Bounds from concavity in the t–J model on a chain with four-rings and four sites per cell at n = 1/2

Spin-½ electrons move on an infinite one-dimensional lattice with sites A, B, C and D in each cell, and the operators c are projected so that no site is doubly occupied. Each cell's bonds, with the far end's cell offset in brackets, are of three types:
  α: A–B, A–C
  β: B–D, C–D
  γ: C–D(1), D–B(1)
Coordination numbers are 2 for A, 3 for B and C, and 4 for D.

  H = Σ_bonds [−t T_ij + J(S_i·S_j − (1/4) n_i n_j)],

with T_ij = Σ_σ (c†_iσ c_jσ + h.c.), n_i = n_i↑ + n_i↓ and S_i the spin at i. Here t = 1 and J = 0.4. There are n = 1/2 electrons per site, or 2 per cell, and e is the ground-state energy per site. What do energy bounds at other values of J prove about w = ⟨∂H/∂J⟩ per site, in any ground state at J = 0.4?

Bounds on e and w are rounded outwards (lower ones down, upper ones up). Gaps come from the printed numbers.

Here w = 0.5⟨S_i·S_j on α bonds⟩ − 0.125⟨n_i n_j on α bonds⟩ + 0.5⟨S_i·S_j on β bonds⟩ − 0.125⟨n_i n_j on β bonds⟩ + 0.5⟨S_i·S_j on γ bonds⟩ − 0.125⟨n_i n_j on γ bonds⟩, averaged over equivalent terms. The ground state at J = 0.4 is a trial state at any other J, so e(J) ≤ e(0.4) + (J − 0.4)w. A lower bound at a larger J therefore limits w from below, and one at a smaller J from above.

Lower bounds come from Anderson's argument. In a symmetry-averaged state equivalent terms have equal means, so one cell of H − μ Σ n_i has the same mean as any cluster operator h with the same total coefficient for each type of term. That mean is at least the lowest level of h over all particle numbers. The equivalent sites are B ~ C. The coefficients are optimized on the sites A0 B0 C0 D0 D1, and then on C0 A1 B1 C1 D1 A2 B2 C2 D2 B3, there with T_ij and S_i·S_j allowed on further pairs, in 5 s a point. Sites are named by position, so B1 is site B of cell 1. Upper bounds are from matrix-product states of bond dimension up to 56. The gap between the two is given relative to the energy that the upper bound gains over uncorrelated sites, filled at random.

At J = 0.4, with sites numbered from 1 as listed, the coefficients on five sites, at μ = −0.09, round to
  h = −0.49 T_12 − 1.51 T_13 − 0.51 T_24 − 1.49 T_34 − 2 T_35 + 0.5 S_1·S_2 + 0.3 S_1·S_3 + 0.46 S_2·S_4 + 0.34 S_3·S_4 + 0.8 S_3·S_5 − 0.13 n_1 n_2 − 0.07 n_1 n_3 − 0.17 n_2 n_4 − 0.03 n_3 n_4 − 0.2 n_3 n_5 + 0.09 n_1 + 0.09 n_2 + 0.09 n_3 − 0.06 n_4 + 0.15 n_5.
With 0, 1, 2, … electrons the lowest levels are about 0.00, −2.88, −3.863, −3.865, −3.60, −1.38. The proved minimum gives e ≥ [−3.8651 − 0.09 × 2]/4 ≥ −1.0113. A separate certificate, not shown, has less rounded coefficients, and its own minimum over all particle numbers gives −1.0110.

At J = 0.8, the coefficients on five sites, at μ = −0.37, round to
  h = −0.63 T_12 − 1.37 T_13 − 0.64 T_24 − 1.36 T_34 − 2 T_35 + 0.76 S_1·S_2 + 0.84 S_1·S_3 + 0.7 S_2·S_4 + 0.9 S_3·S_4 + 1.6 S_3·S_5 − 0.27 n_1 n_2 − 0.13 n_1 n_3 − 0.26 n_2 n_4 − 0.14 n_3 n_4 − 0.4 n_3 n_5 + 0.37 n_1 + 0.21 n_2 + 0.53 n_3 + 0.06 n_4 + 0.31 n_5.
The levels are about 0.00, −2.47, −3.625, −3.629, −3.48, −1.89. The proved minimum gives e ≥ [−3.6295 − 0.37 × 2]/4 ≥ −1.0924. A separate certificate with less rounded coefficients gives −1.0919.

The table's other lower bounds, including all those on 10 sites, come from separate certificates that are not shown. Unless stated otherwise, what follows uses the better lower bound in each row.
J | lower bound, 5 sites | lower bound, 10 sites | upper bound | uncorrelated sites | gap
0 | −0.9378 | −0.8214 | – | – | –
0.1 | −0.9547 | −0.8361 | – | – | –
0.2 | −0.9731 | −0.8515 | −0.8245 | −0.0188 | 3.4%
0.3 | −0.9918 | −0.8673 | – | – | –
0.4 | −1.0110 | −0.8836 | −0.8563 | −0.0375 | 3.3%
0.6 | −1.0506 | −0.9173 | – | – | –
0.8 | −1.0919 | −0.9527 | −0.9246 | −0.0750 | 3.3%
1.2 | −1.1801 | −1.0282 | – | – | –
1.6 | −1.2767 | −1.1103 | – | – | –

The chords from J = 0.4 are:
  to 0: w ≤ (−0.8563 + 0.8214)/0.4 ≤ −0.087
  to 0.1: w ≤ (−0.8563 + 0.8361)/0.3 ≤ −0.067
  to 0.2: w ≤ (−0.8563 + 0.8515)/0.2 ≤ −0.024
  to 0.3: w ≤ (−0.8563 + 0.8673)/0.1 ≤ 0.110
  to 0.6: w ≥ (−0.9173 + 0.8563)/0.2 ≥ −0.305
  to 0.8: w ≥ (−0.9527 + 0.8563)/0.4 ≥ −0.241
  to 1.2: w ≥ (−1.0282 + 0.8563)/0.8 ≥ −0.215
  to 1.6: w ≥ (−1.1103 + 0.8563)/1.2 ≥ −0.212
So −0.212 ≤ w ≤ −0.087, from J = 1.6 and 0. The trial state has −0.163 (uncertified). With five sites the range is −0.351 to 0.204. The short chord to 0.6 is not the best, and over so small a step the gap 0.0273 amounts to 0.14 in w.

At J = 0.2 the best chords go to 1.2 and 0: w ≥ (−1.0282 + 0.8245) ≥ −0.204 and w ≤ (−0.8245 + 0.8214)/0.2 ≤ −0.015, against −0.155 in the trial state.
At J = 0.8 the best chords go to 1.6 and 0: w ≥ (−1.1103 + 0.9246)/0.8 ≥ −0.233 and w ≤ (−0.9246 + 0.8214)/0.8 ≤ −0.129, against −0.178 in the trial state.
These two ranges overlap, so they do not prove that w changes at all. Concavity also fills in the table: e(0.5) is at least the average of −0.8836 and −0.9173, so at least −0.9005, and at most −0.8563 + 0.1 × (−0.087) ≤ −0.8650.